Matching powers in a factorization for a three-term power-law potential in four dimensions

(a) A particle in four dimensions has H = −∇² + V with V = r²/4 + r − 4/r (ħ²/2m = 1). E₀ is its lowest energy with angular momentum ℓ = 1. Choose the factorization so as to cancel as much of V as possible. Does it give E₀ exactly?
(b) As in (a), with V = r²/4 + 3r/2 − 13/(2r).
(c) As in (a), with V = r²/4 + 3r − 14/r.

Bounds are rounded outwards (lower ones down, upper ones up). Gaps and percentages come from the rounded numbers as printed.

(a) Writing ψ = rYf(r), with Y a spherical harmonic, makes f a radial function in 6 dimensions, with ∇²f = f″ + 5f′/r and weight r⁵.

For real W(r), integrating ‖f′ + Wf‖² by parts gives H = A†A + U, with A = d/dr + W and U = V + div W − W², where div W = W′ + 5W/r (it is enough to treat f that vanish near r = 0). As A†A ≥ 0, E₀ ≥ inf U, and a number lies under U if the difference can be written with no negative term. Take W = ar + b, and cancel the coefficients in U of
  r²: 1/4 − a² = 0, take a = 1/2
  r: 1 − 2ab = 1 − b = 0, so b = 1

With W = r/2 + 1,
  div W = 3 + 5/r and W² = r²/4 + r + 1
  U = 2 + 1/r
  r(U − 2) = 1 ≥ 0
so E₀ ≥ 2, though not with equality, as U isn't constant.

It pays to cancel less. For W = r/2 + 7/8,
  div W = 3 + 35/(8r) and W² = r²/4 + 7r/8 + 49/64
  U = r/8 + 143/64 + 3/(8r)
  r(U − 8/3) = r²/8 − 83r/192 + 3/8 = (1/8)(r − 83/48)² + 23/18432 ≥ 0
so E₀ ≥ 8/3 > 2.666.

Upper bound. The mean energy of any trial state is at least E₀. The state f = e^(−a²r²/2) has ⟨rⁿ⁺²⟩/⟨rⁿ⟩ = (n + 6)/(2a²) and ⟨r⟩ = 15√π/(16a), and kinetic energy 3a². So ⟨H⟩ = 3a² + 3/(4a²) + 15√π/(16a) − 3√π·a/2, which has a minimum near a = 0.987, and a = 1 gives E₀ ≤ 3 + 3/4 + 15√π/16 − 3√π/2 = 15/4 − 9√π/16 < 2.753.

A more flexible state does better. Take f = (1 + 49r/3)φ with φ = e^(−7r/3), so that f′/φ = 14 − 343r/9. Averaging over the normalized φ², ⟨rⁿ⁺¹⟩/⟨rⁿ⟩ = 3(n + 6)/14, so ⟨1/r⟩ = 14/15, ⟨r⟩ = 9/7, ⟨r²⟩ = 27/14, ⟨r³⟩ = 162/49 and ⟨r⁴⟩ = 2187/343. Then
  norm = ⟨2401r²/9 + 98r/3 + 1⟩ = 1029/2 + 42 + 1 = 1115/2
  kinetic = ⟨117649r²/81 − 9604r/9 + 196⟩ = 16807/6 − 1372 + 196 = 9751/6
  potential = ⟨2401r⁴/36 + 4949r³/18 + 395r²/12 − 9595r/9 − 392/3 − 4/r⟩ = 1701/4 + 909 + 3555/56 − 9595/7 − 392/3 − 56/15 = −30067/280
and E₀ ≤ (9751/6 − 30067/280)/(1115/2) < 2.723.

So 2.666 ≤ E₀ ≤ 2.723, a gap of 1.9% of the kinetic energy (2.97). Numerically (uncertified) E₀ ≈ 2.6983. On the same scale the lower bounds 2.000 and 2.666 miss it by 24% and 1.1%, and the upper bounds 2.753 and 2.723 by 1.8% and 0.83%.

(b) Take W = ar + b, and cancel the coefficients in U of
  r²: 1/4 − a² = 0, take a = 1/2
  r: 3/2 − 2ab = 3/2 − b = 0, so b = 3/2

With W = r/2 + 3/2,
  div W = 3 + 15/(2r) and W² = r²/4 + 3r/2 + 9/4
  U = 3/4 + 1/r
  r(U − 3/4) = 1 ≥ 0
so E₀ ≥ 3/4 = 0.75, though not with equality, as U isn't constant.

It pays to cancel less. For W = r/2 + 4/3,
  div W = 3 + 20/(3r) and W² = r²/4 + 4r/3 + 16/9
  U = r/6 + 11/9 + 1/(6r)
  r(U − 14/9) = r²/6 − r/3 + 1/6 = (1/6)(r − 1)² ≥ 0
so E₀ ≥ 14/9 > 1.555.

Upper bound. Take f = φ = √r·e^(−5r/2), so that f′/φ = 1/(2r) − 5/2. Averaging over the normalized φ², ⟨rⁿ⁺¹⟩/⟨rⁿ⟩ = (n + 7)/5, so ⟨1/r²⟩ = 5/6, ⟨1/r⟩ = 5/6, ⟨r⟩ = 7/5 and ⟨r²⟩ = 56/25. Then
  kinetic = ⟨25/4 − 5/(2r) + 1/(4r²)⟩ = 25/4 − 25/12 + 5/24 = 35/8
  potential = ⟨r²/4 + 3r/2 − 13/(2r)⟩ = 14/25 + 21/10 − 65/12 = −827/300
and E₀ ≤ 35/8 − 827/300 = 971/600 < 1.619.

So 1.555 ≤ E₀ ≤ 1.619, a gap of 1.5% of the kinetic energy (4.27). Numerically (uncertified) E₀ ≈ 1.5929. On the same scale the lower bounds 0.750 and 1.555 miss it by 20% and 0.89%, and the upper by 0.61%.

(c) Take W = ar + b, and cancel the coefficients in U of
  r²: 1/4 − a² = 0, take a = 1/2
  r: 3 − 2ab = 3 − b = 0, so b = 3

With W = r/2 + 3,
  div W = 3 + 15/r and W² = r²/4 + 3r + 9
  U = 1/r − 6
  r(U + 6) = 1 ≥ 0
so E₀ ≥ −6, though not with equality, as U isn't constant.

It pays to cancel less. For W = 10/3,
  div W = 50/(3r) and W² = 100/9
  U = r²/4 + 3r − 100/9 + 8/(3r)
  r(U + 21/4) = r³/4 + 3r² − 211r/36 + 8/3 = (r − 5/6)²(r/4 + 551/864) + (2401/864)(r − 263/294)² ≥ 0
so E₀ ≥ −21/4 = −5.25.

Upper bound. The state f = e^(−ar) has ⟨rⁿ⁺¹⟩/⟨rⁿ⟩ = (n + 6)/(2a), and kinetic energy a². So ⟨H⟩ = a² + 21/(8a²) + 9/a − 28a/5, which has a minimum near a = 3.29, and a = 10/3 gives E₀ ≤ 100/9 + 189/800 + 27/10 − 56/3 = −33259/7200 < −4.619.

A more flexible state does better. Take f = (1 + 2r)φ with φ = e^(−4r), so that f′/φ = −8r − 2. Averaging over the normalized φ², ⟨rⁿ⁺¹⟩/⟨rⁿ⟩ = (n + 6)/8, so ⟨1/r⟩ = 8/5, ⟨r⟩ = 3/4, ⟨r²⟩ = 21/32, ⟨r³⟩ = 21/32 and ⟨r⁴⟩ = 189/256. Then
  norm = ⟨4r² + 4r + 1⟩ = 21/8 + 3 + 1 = 53/8
  kinetic = ⟨64r² + 32r + 4⟩ = 42 + 24 + 4 = 70
  potential = ⟨r⁴ + 13r³ + 49r²/4 − 53r − 56 − 14/r⟩ = 189/256 + 273/32 + 1029/128 − 159/4 − 56 − 112/5 = −129077/1280
and E₀ ≤ (70 − 129077/1280)/(53/8) = −39477/8480 < −4.655.

So −5.250 ≤ E₀ ≤ −4.655, a gap of 5.6% of the kinetic energy (10.7). Numerically (uncertified) E₀ ≈ −4.6598. On the same scale the lower bounds −6.000 and −5.250 miss it by 13% and 5.5%, and the upper bounds −4.619 and −4.655 by 0.38% and 0.045%.